Gap at charge neutrality in the continuum model of graphene twisted by 1.25°, with a sublattice mass

Write wave vectors in the basis of two unit moiré reciprocal vectors, the second 60° anticlockwise of the first, so that G has integer entries and K = (1/3, 1/3). In one valley and in meV, layer 1 has 375 σ·p + 30 σz with p = k + G + K, and layer 2 has 375 σ·p with p = k + G − K. Tunnelling from 2 to 1 is T = Σ (40 + 100 σ·n) exp(iq·r), over q = (−1/3, −1/3), (2/3, −1/3), (−1/3, 2/3), where n is q's direction turned anticlockwise by 90°. Number the bands in order as …, −1, 1, …, continuing from the bare cones. Bound Δ = min E₁(k) − max E₋₁(k).

Bounds, including those on ‖W‖ and |k| below, are rounded outwards (lower ones down, upper ones up). Percentages and bounds on Δ come from the printed numbers.

T is 40 times one sum of three phases on its diagonal, and 100 times two others off it, and the three sums' squared sizes add up to 9. So W, which is all of H but the kinetic term, has ‖W‖ ≤ 3√(40² + 100²) + 30 ≤ 354.

H has no lowest level, so a truncated matrix A gives no bound by itself. In the window |E| < 46, and for |k| ≤ 0.578, an omitted wave keeps a margin d = 375(|G ± K| − 0.578) − 354 − 46. If every d is positive, the omitted block of H − E has an inverse between ±1/d, even while W is being switched on. So by the Schur complement, with N states kept, bands −1 and 1 lie between levels N/2 and N/2 + 1 of A − R and the same levels of A + R, where R = Σ W|p⟩⟨p|W/d over the omitted states. A bound counts only if it falls inside the window. Where a coarse search puts the edges:

states | least d | E₋₁ at K, in A | certified | E₁ at K, in A | certified
24 | 375(√(7/3) − 0.578) − 400 ≈ −44 | −8.94 | no bound | 8.94 | no bound
48 | 375(√(13/3) − 0.578) − 400 ≈ 164 | −8.76 | [−12.6, −5.7] | 8.76 | [5.7, 12.6]
108 | 375(√(25/3) − 0.578) − 400 ≈ 466 | −8.798 | [−8.802, −8.795] | 8.798 | [8.795, 8.802]

In A, E₋₁ is too low with 24 states and too high with 48 states, and E₁ is too low with 48 states and too high with 24 states. Threefold rotations leave 1/3 of the zone, a polygon with corners Γ = (0, 0), M′ = (1/2, −1/2), M = (0, 1/2), K′ = (2/3, −1/3) and K = (1/3, 1/3).

k | bare cones | E₋₁ | E₁
Γ | −217, 217 | [−39.8, −39.7] | [39.7, 39.8]
M′ | −108, 108 | [−19.7, −19.6] | [19.6, 19.7]
K | 0, 0 | [−8.9, −8.7] | [8.7, 8.9]
K′ | 0, 0 | [−16.2, −16.1] | [16.1, 16.2]

A is affine in k. On a triangle, the top Ritz value of A + R in the centre's states up to band −1 is convex, and so greatest at a corner. Six triangles give E₋₁ ≤ 12.3:

corners | top Ritz value there
Γ, M, K | 4.1, −5.3, 10.3
Γ, (1/3, −1/6), (1/6, 1/6) | −30.1, −14.1, −12.6
Γ, M′, K′ | 4.9, −6.2, 3.3
(1/6, 1/6), (1/3, −1/6), K | −19.6, −4.9, 12.3
(1/3, −1/6), (1/2, 0), K | −7.0, −16.8, 11.6
(1/3, −1/6), K′, (1/2, 0) | −16.1, −6.0, −12.1

For E₁, add to A − R a large multiple of the projector on the centre's states up to band −1. By its rank, the least eigenvalue is still at most the level that bounds E₁. That is concave, and so least at a corner. Six triangles give E₁ ≥ −12.5:

corners | least eigenvalue there
Γ, M, K | 3.4, 8.3, −12.5
Γ, (1/3, −1/6), (1/6, 1/6) | 27.7, 15.2, 13.8
Γ, M′, K′ | 1.9, 9.2, −5.7
(1/6, 1/6), (1/3, −1/6), K | 18.6, 6.2, −10.4
(1/3, −1/6), (1/2, 0), K | 4.2, 16.5, −9.8
(1/3, −1/6), K′, (1/2, 0) | 13.7, 6.9, 11.2

Conversely, E₋₁ ≥ −8.802 at K and E₁ ≤ 8.802 there too, so Δ ≤ 17.604. The slack is the distance to that, as a share of its size. Now bisect the worst cell repeatedly, each half keeping its parent's bound if that is better.

triangles | max E₋₁ ≤ | min E₁ ≥ | Δ ≥ | slack | time
6 + 6 | 12.3 | −12.5 | −24.8 | 241% | 0.2 s
24 + 24 | −5.2 | 5.2 | 10.4 | 41% | 0.8 s
100 + 100 | −8.794 | 8.794 | 17.588 | 0.091% | 3.6 s

So 17.588 ≤ Δ ≤ 17.604 meV. Discarding the cells whose bounds rule them out puts the maximum within 0.0091 of K and the minimum within 0.0091 of K, up to symmetry.